Is there a gap in a qubit chain with the moves 001 ↔ 010 and 011 ↔ 101 ↔ 110?

Each site of an infinite chain has the states |0⟩, |1⟩, and H = Σhᵢ, where hᵢ acts on 3 consecutive sites as P₁ + P₂ + 2P₃, with orthogonal projectors on
P₁: |001⟩ − |010⟩
P₂: 2|011⟩ − 3|101⟩ + |110⟩
P₃: |000⟩
Bound Δ, the infimum of the positive spectrum over all finite defects and domain walls between zero-energy states.

Lower bounds on the levels εₘ are rounded down.

The moves conserve the count N(1). Up to period 3, the repeating pattern on which no term acts is 1.

On 4 sites, h₁+h₂ splits the strings on which it acts into connected classes:
0000: 4
0001 0010 0100: [[5,−1,0], [−1,2,−1], [0,−1,1]]/2, characteristic polynomial 4x³ − 16x² + 15x − 2, eigenvalues 0.159, 1.18, 2.66
0011 0101 0110 1001 1010 1100: [[11,−13,2,0,0,0], [−13,16,−3,0,0,0], [2,−3,5,0,−6,2], [0,0,0,7,−7,0], [0,0,−6,−7,16,−3], [0,0,2,0,−3,1]]/14, characteristic polynomial x²(784x⁴ − 3136x³ + 3736x² − 1200x + 41), eigenvalues 0 (×2), 0.0387, 0.443, 1.56, 1.96
0111 1011 1101 1110: [[4,−6,2,0], [−6,13,−9,2], [2,−9,10,−3], [0,2,−3,1]]/14, eigenvalues 0 (×2), 5/14, 23/14
1000: 2

On 5 sites, h₁+h₂+h₃ has these classes:
00000: 6
00001 00010 00100 01000: [[9,−1,0,0], [−1,6,−1,0], [0,−1,2,−1], [0,0,−1,5]]/2, characteristic polynomial (x − 3)(2x³ − 16x² + 35x − 18), eigenvalues 0.744, 2.60, 3, 4.66
the 10 strings connected to 00011: eigenvalues 0.0541, 0.0885, 0.617, 0.730, …
the 10 strings connected to 00111: eigenvalues 0 (×2), 0.0116, 0.201, 0.232, 0.829, …
01111 10111 11011 11101 11110: [[4,−6,2,0,0], [−6,13,−9,2,0], [2,−9,14,−9,2], [0,2,−9,10,−3], [0,0,2,−3,1]]/14, characteristic polynomial x²(7x − 6)(98x² − 210x + 31), eigenvalues 0 (×2), (15 − √163)/14, 6/7, (15 + √163)/14
10000: 4

Lower bounds. Let εₘ be the least nonzero level of m consecutive terms with open ends. Terms more than 2 apart commute, so their products are ≥ 0, and ‖h‖ ≤ 2. Squaring the block and adding its translates, as Knabe did, then gives Δ ≥ (mεₘ − 2² × 2)/(m − 2), which no length below makes positive. A semidefinite program also looks for a γ for which H² − γH splits into positive m-term pieces and positive distant products, so Δ ≥ γ.
m | largest matrix | εₘ ≥ | in the class of | unknowns in the program | γ | seconds
3 | 10 | 0.0116 | 00111 | 21 | fails (≈ −0.46) | 0.04
4 | 20 | 0.00477 | 001111 | 109 | fails (≈ −0.080) | 0.06
5 | 35 | 0.00245 | 0011111 | 448 | fails (≈ −0.017) | 0.2
6 | 70 | 0.00147 | 00111111 | – | not run | 0.03
7 | 126 | 0.000985 | 001111111 | – | not run | 0.05
8 | 252 | 0.000713 | 0011111111 | – | not run | 0.2

Upper bounds. H maps a finite defect in such patterns only to other shapes and positions of it, and any positive level among these is at least Δ (z is the Bloch phase per step, tried at ±1). A search of hundreds of defects for low levels gave this example:
- …111 0 111… only hops, in steps of 1. On it 14H = 14 − 9z − 9z⁻¹ + 2z² + 2z⁻². Its rank is 0 at z = 1 but 1 at z = −1. So a band rises continuously from zero, as about 0.071 times the squared change in wave number.

Hence Δ = 0, and no block of any length could give a positive bound.